The magnetization curve of a spin-½ Heisenberg strip with four sites, two squares, one octagon and one pendant spin per cell

Each cell n ∈ ℤ has spins aₙ, bₙ, cₙ and dₙ of length ½ (ħ = 1), and

H = H₀ − h Sᶻ_total, with H₀ = Σₙ [aₙ·bₙ + bₙ·cₙ + aₙ·aₙ₊₁ + cₙ·cₙ₊₁ + bₙ·dₙ + bₙ·bₙ₊₁].

Bound M, the ground state's Sᶻ per cell, for h ≥ 0.

Bounds on energies, M and h are rounded outwards (lower ones down, upper ones up). Widths come from the printed bounds.

Let e(h) be the ground-state energy per cell. At h = 2.8, the translates of

K = 0.5 a₁·b₁ + 0.5 a₂·b₂ + 0.5 b₁·c₁ + 0.5 b₂·c₂ + a₁·a₂ + c₁·c₂ + b₁·d₁ + b₁·b₂ − 1.25 aᶻ₁ − 1.55 aᶻ₂ − 1.75 bᶻ₁ − 1.05 bᶻ₂ − 1.25 cᶻ₁ − 1.55 cᶻ₂ − 2.8 dᶻ₁

add up to H. The lowest sectors of K begin at −3.999 for total Sᶻ = ½ (35 states), −4.477 for 3/2 (21), −4.672 for 5/2 (7) and −4.1 for 7/2 (1). So e(2.8) ≥ −4.672.

Below, L ≤ e comes in the same way from clusters of up to ten spins, with the best added operator that cancels between translates. These are separate certificates, which are not printed, and L(2.8) = −4.508 improves on the bound from K. A matrix-product state with ⟨H₀⟩ ≤ ε and magnetization m (both rounded safely) gives e ≤ U = ε − hm, rounded up. Reversing all spins shows that M ≥ 0 for h > 0. A ground state at h is a trial state at h′, so (h′ − h)M ≤ U(h) − L(h′), and the best h′ on each side gives the last column. A cluster certificate proves M = 2 for h > 3.925.

h | ε | m | U | L | proved M
0 | −2.0945 | 0 | −2.0945 | −2.384 | within ±0.62
0.4 | −2.0208 | 0.3515 | −2.1614 | −2.419 | 0 to 0.82
0.8 | −1.8773 | 0.6015 | −2.3585 | −2.601 | 0 to 0.95
1.2 | −1.7064 | 0.7722 | −2.633 | −2.83 | 0.26 to 1.08
1.6 | −1.4526 | 0.9532 | −2.9777 | −3.141 | 0.47 to 1.24
2 | −1.132 | 1.1305 | −3.393 | −3.497 | 0.70 to 1.40
2.4 | −0.701 | 1.3265 | −3.8846 | −3.964 | 0.96 to 1.56
2.8 | −0.2561 | 1.4982 | −4.451 | −4.508 | 1.21 to 1.71
3.2 | 0.1321 | 1.6279 | −5.0771 | −5.153 | 1.42 to 1.78
3.6 | 0.568 | 1.7558 | −5.7528 | −5.813 | 1.55 to 1.87
4 | 1.5 | 2 | −6.5 | −6.5 | 2

The trial magnetization rises at every step of this grid until it saturates.

At h = 2, the rows 1.2 and 2.8 give (−2.83 + 3.393)/0.8 ≤ M ≤ (−3.393 + 4.508)/0.8. That interval depends on the cluster (a run of sites in the order a₁, b₁, c₁, d₁, a₂, …) as follows. The row a₁…c₂ beats the −4.672 of K on the same cluster, because K has only simple weights and no other added operator.

best of up to three clusters of each length, by the sum of both L | L(1.2) | L(2.8) | M(2) | width, as a part of saturation | time
a₁…c₂ | −3.157 | −4.668 | 0.29 to 1.60 | 66% | 0.2 s
a₁…d₂ | −3.14 | −4.663 | 0.31 to 1.59 | 64% | 0.3 s
b₁…b₃ | −2.949 | −4.526 | 0.55 to 1.42 | 44% | 2 s
first table (up to 10 spins) | −2.83 | −4.508 | 0.70 to 1.40 | 35% | 8 s

The rounded table can't prove an exactly flat plateau, but it limits how wide one can be. A state of magnetization M has ⟨H₀⟩ ≥ L + hM for every row of the first table. To be a ground state it must lie at or below every trial energy, which is possible only between the fields listed here for chosen values of M.

M | ⟨H₀⟩ ≥ | lowest h | highest h
0 | −2.384 | 0 | (−1.8773 + 2.384)/0.6015 ≤ 0.85
1 | −1.497 | (−1.497 + 1.8773)/(1 − 0.6015) ≥ 0.95 | (−0.701 + 1.497)/(1.3265 − 1) ≤ 2.44